15 spin-polarized electrons on Haldane's sphere at 2l = 23 with V₃ repulsion

N = 15 spin-polarized electrons share the 24 orbitals of one Landau level on a sphere, a finite shell with l = 23/2. That is one flux quantum above the value 2l = (5/3) N − 3 of the Read–Rezayi ν = 3/5 state. With n_m the number of pairs of angular momentum 2l − m (m odd), and Haldane's pseudopotentials V_m as coefficients,
H = n₃.
Bound the ground-state energy E.

Bounds are rounded outwards (lower ones down, upper ones up), and the certificate's constant down. Gaps come from the printed numbers.

The 12 numbers n_m ≥ 0 sum to 105. Spread evenly over the pair states they give 15.60, the mean energy of all 1,307,504 states. The occupations 111100010000111111111100 of the L_z orbitals give E ≤ 13.01. An unrestricted determinant (0.3 s) gives E ≤ 12.65. The best vector in 30,441 occupation states (8 s) gives E ≤ 11.73. Gaps to the best upper bound are given as shares of the 3.87 gained below that mean.

Minimizing ⟨H⟩ over mean n_m, under conditions that every state obeys, bounds E from below. The rank-k density multipole has the square G_k = 15 + 2 Σ R_k(m) n_m ≥ 0, where the 6j symbol in R_k(m) = 24(−1)^m{23/2 23/2 23−m; 23/2 23/2 k} makes it a polynomial in x = (23 − m)(24 − m)/287.5 − 1: R₁ = x, R₂ = (1725 x² + 6 x − 575)/1144. The nine holes form h_m = n_m − (1/4) w_m ≥ 0 pairs in a channel of w_m states, so n₁ ≥ 45/4, n₃ ≥ 41/4, n₅ ≥ 37/4 and so on.
The G_k with k ≤ 6 leave the bound at the trivial 0.
With G₁, …, G₈ alone, the minimum 3.07 has n₁ ≈ 16.83, n₃ ≈ 3.07, n₅ ≈ 30.84, n₉ ≈ 31.84, n₁₅ ≈ 9.11, n₁₇ ≈ 8.04 and n₂₃ ≈ 5.28, where R₈ ≈ −0.245, −0.005, −0.146, −0.133, 0.247, −0.266, 1.000 and G₁ = G₂ = G₅ = G₆ = G₇ = G₈ = 0. Dually, with rounded multipliers, every V_m ≥ 0.2688 + 0.6248 R₁ + 0.4139 R₂ + 0.4021 R₅ + 0.7515 R₆ + 0.7848 R₇ + 0.3774 R₈, and Σ R_k n_m ≥ −7.5, so E ≥ 105·0.2688 − 7.5·3.3545 ≥ 3.06.
With G₁, …, G₁₀ alone, the minimum 3.85 has n₁ ≈ 16.23, n₃ ≈ 3.856, n₅ ≈ 29.71, n₇ ≈ 4.13, n₉ ≈ 28.12, n₁₃ ≈ 0.258, n₁₅ ≈ 11.81, n₁₉ ≈ 4.69 and n₂₁ ≈ 6.19, where R₉ ≈ −0.145, −0.248, 0.184, −0.002, −0.230, 0.066, −0.334, 0.428, −0.205 and G₁ = G₂ = G₃ = G₅ = G₆ = G₇ = G₈ = G₉ = 0. Dually, again with rounded multipliers, every V_m ≥ 0.3147 + 0.6607 R₁ + 0.4485 R₂ + 0.0480 R₃ + 0.3651 R₅ + 0.7621 R₆ + 0.8435 R₇ + 0.5727 R₈ + 0.1923 R₉, so E ≥ 105·0.3147 − 7.5·3.8929 ≥ 3.84.
Each row gives the bound, and the multipole that its minimum violates most, both from unrounded n_m.
conditions | E ≥ | gap | worst multipole | time
G_k, k ≤ 6 | 0.00 | 303% | G₇ = −46 | 1 ms
G_k, k ≤ 8 | 3.07 | 224% | G₁₃ = −26 | 2 ms
G_k, k ≤ 10 | 3.85 | 204% | G₁₂ = −17 | 4 ms
G_k, k ≤ 12 | 3.94 | 201% | G₁₃ = −20 | 4 ms
G_k, k ≤ 16 | 4.47 | 188% | G₁₈ = −5.8 | 5 ms
G_k, k ≤ 20 | 5.01 | 174% | G₂₁ = −1.3 | 7 ms
G_k, k ≤ 23 | 5.02 | 173% | all ≥ 0 | 8 ms
all G_k, holes | 10.25 | 38% | all ≥ 0 | 20 ms

A rounded certificate for the full linear program subtracts
h₃
from H, leaving the constant 10.25000 and pair energies ≥ 0.00000. So E ≥ 0 + 10.25000 ≥ 10.25. The best trial state's excess of 1.48 over that sits, by unrounded values, in h₃ (100%).

For cubic O, O†O + OO† has no three-body part, so it constrains the n_m too. Its positivity for O = a†a†a† (T1: 30 blocks up to 4×4, 50 ms) leaves the bound as it is. Adding O = a†a†a (T2: 34 blocks up to 12×12, 0.1 s) gives 10.27 (gap 38%). In all, 10.27 ≤ E ≤ 11.73, with the lower bound from the run with T2, whose own certificate isn't printed.

The mean n_m for m ≤ 19 at each optimum, and the structure factor from all the unrounded n_m (uncertified):
m | x | spread evenly | linear program | + T1, T2 | best trial
1 | 0.76 | 17.12 | 15.09 | 16.13 | 16.16
3 | 0.46 | 15.60 | 10.25 | 10.28 | 11.72
5 | 0.19 | 14.08 | 22.88 | 18.68 | 16.81
7 | −0.05 | 12.55 | 9.74 | 11.26 | 12.02
9 | −0.27 | 11.03 | 14.36 | 14.39 | 13.21
11 | −0.46 | 9.51 | 8.63 | 10.11 | 10.15
13 | −0.62 | 7.99 | 5.25 | 6.57 | 7.70
15 | −0.75 | 6.47 | 4.25 | 7.13 | 6.75
17 | −0.85 | 4.95 | 7.09 | 5.08 | 5.01
19 | −0.93 | 3.42 | 2.25 | 2.70 | 3.12
G_k/15 for k = 1, …, 12, linear program: 0, 0.21, 0, 1.38, 0.35, 0.44, 0.09, 0.10, 0.65, 1.33, 0.68, 0.23.
+ T1, T2: 0.01, 0.09, 0.67, 0.80, 0.38, 0.26, 0.19, 0.26, 0.50, 1.10, 0.64, 0.33.
Best trial: 0.03, 0.17, 0.67, 0.64, 0.40, 0.30, 0.26, 0.31, 0.52, 0.80, 0.59, 0.38.

With the same H and other fluxes:
2l | E ≥ | E ≤
21 | 13.45 | 13.80
22 | 11.86 | 12.58
23 | 10.27 | 11.73
24 | 9.30 | 10.57
The cusp E(22) + E(24) − 2E(23) lies between −2.30 and 2.61, which leaves its sign open.